Relaxation rate of a birth–death process with inflow

A count n = 0, 1, 2, … rises by one at rate b(n) = 8 (inflow) and falls by one at rate d(n) = 0.25n(n + 6) (recombination with an excess partner). Bound the generator's gap Δ, with no cut-off on n.

Bounds are rounded outwards (lower ones down, upper ones up), and the constant B in Hardy's inequality is rounded up. Percentages come from the printed bounds.

For any observable f, the differences f(n+1) − f(n) decay under a tridiagonal matrix whose row n is −d(n), a(n) = b(n) + d(n+1), −b(n+1). Constants drop out, so its lowest level is Δ. A positive trial vector with successive ratios v(n) gives Chen's Barta-type bound Δ ≥ inf κ(n), κ = a(n) − d(n)/v(n−1) − b(n+1)v(n).
With v = 1, κ = 0.5n + 1.75, and runs 1.75, 2.25, 2.75, 3.25, 3.75, 4.25, …. Its least value is at n = 0, so Δ ≥ 7/4.

From π(n+1)/π(n) = b(n)/d(n+1), the equilibrium π runs 0.023, 0.107, 0.215, 0.254, 0.204, 0.118, 0.053, 0.019, 0.0053, …, with median 3. Hardy's inequality gives Δ ≥ 1/(4B), where B is the largest product of a tail's probability and the resistance Σ1/(πb) between it and the median. From the unrounded π, the largest on each side are 0.1308 × 1.747 for n ≤ 1 and 0.1964 × 1.105 for n ≥ 5. So Δ ≥ 1/(4 × 0.229) ≥ 1.09.

To force κ ≥ x, take p(n) = b(n+1)v(n) from the pivots p(n) = a(n) − x − b(n)d(n)/p(n−1):
n | b | d | a | p at x = 3.17, rounded down | at 3.18, up
0 | 8 | 0 | 9.75 | 6.58 | 6.57
1 | 8 | 1.75 | 12 | 6.702 | 6.69
2 | 8 | 4 | 14.75 | 6.805 | 6.787
3 | 8 | 6.75 | 18 | 6.894 | 6.864
4 | 8 | 10 | 21.75 | 6.975 | 6.915
5 | 8 | 13.75 | 26 | 7.059 | 6.913
6 | 8 | 18 | 30.75 | 7.18 | 6.74
7 | 8 | 22.75 | 36 | 7.481 | 5.818
8 | 8 | 28 | 41.75 | 8.637 | 0.0688
9 | 8 | 33.75 | 48 | – | −3879
As p(8) ≥ b(9), continue with v = 1. Then κ(9 + j) − 3.17 ≥ 0.5j + 3.08 ≥ 0, so Δ ≥ 3.17. The pivot −3879 shows that a finite block has a level at or below 3.18, so Δ ≤ 3.18.

The same two tests, with x optimized:
pivots kept | tail v | Δ ≥ | Δ ≤ | width over the best upper bound | seconds
2 | 1 | 2.15 | 6.97 | 152% | 0.02
4 | 1 | 2.79 | 4.39 | 50% | 0.02
6 | 1 | 3.104 | 3.44 | 11% | 0.02
7 | 1 | 3.151 | 3.270 | 3.8% | 0.02
9 | 1 | 3.1713 | 3.1797 | 0.26% | 0.02
11 | 1 | 3.17247 | 3.17276 | 0.0091% | 0.02
13 | 1 | 3.17250 | 3.17252 | <0.001% | 0.02

So 3.17250 ≤ Δ ≤ 3.17252, a width of under 0.001% of the upper bound. Hardy reaches 34% of that bound, and v = 1 reaches 55%. The test function n has ⟨b⟩/Var n ≈ 8.00/2.45, about 1.03 times that bound (uncertified).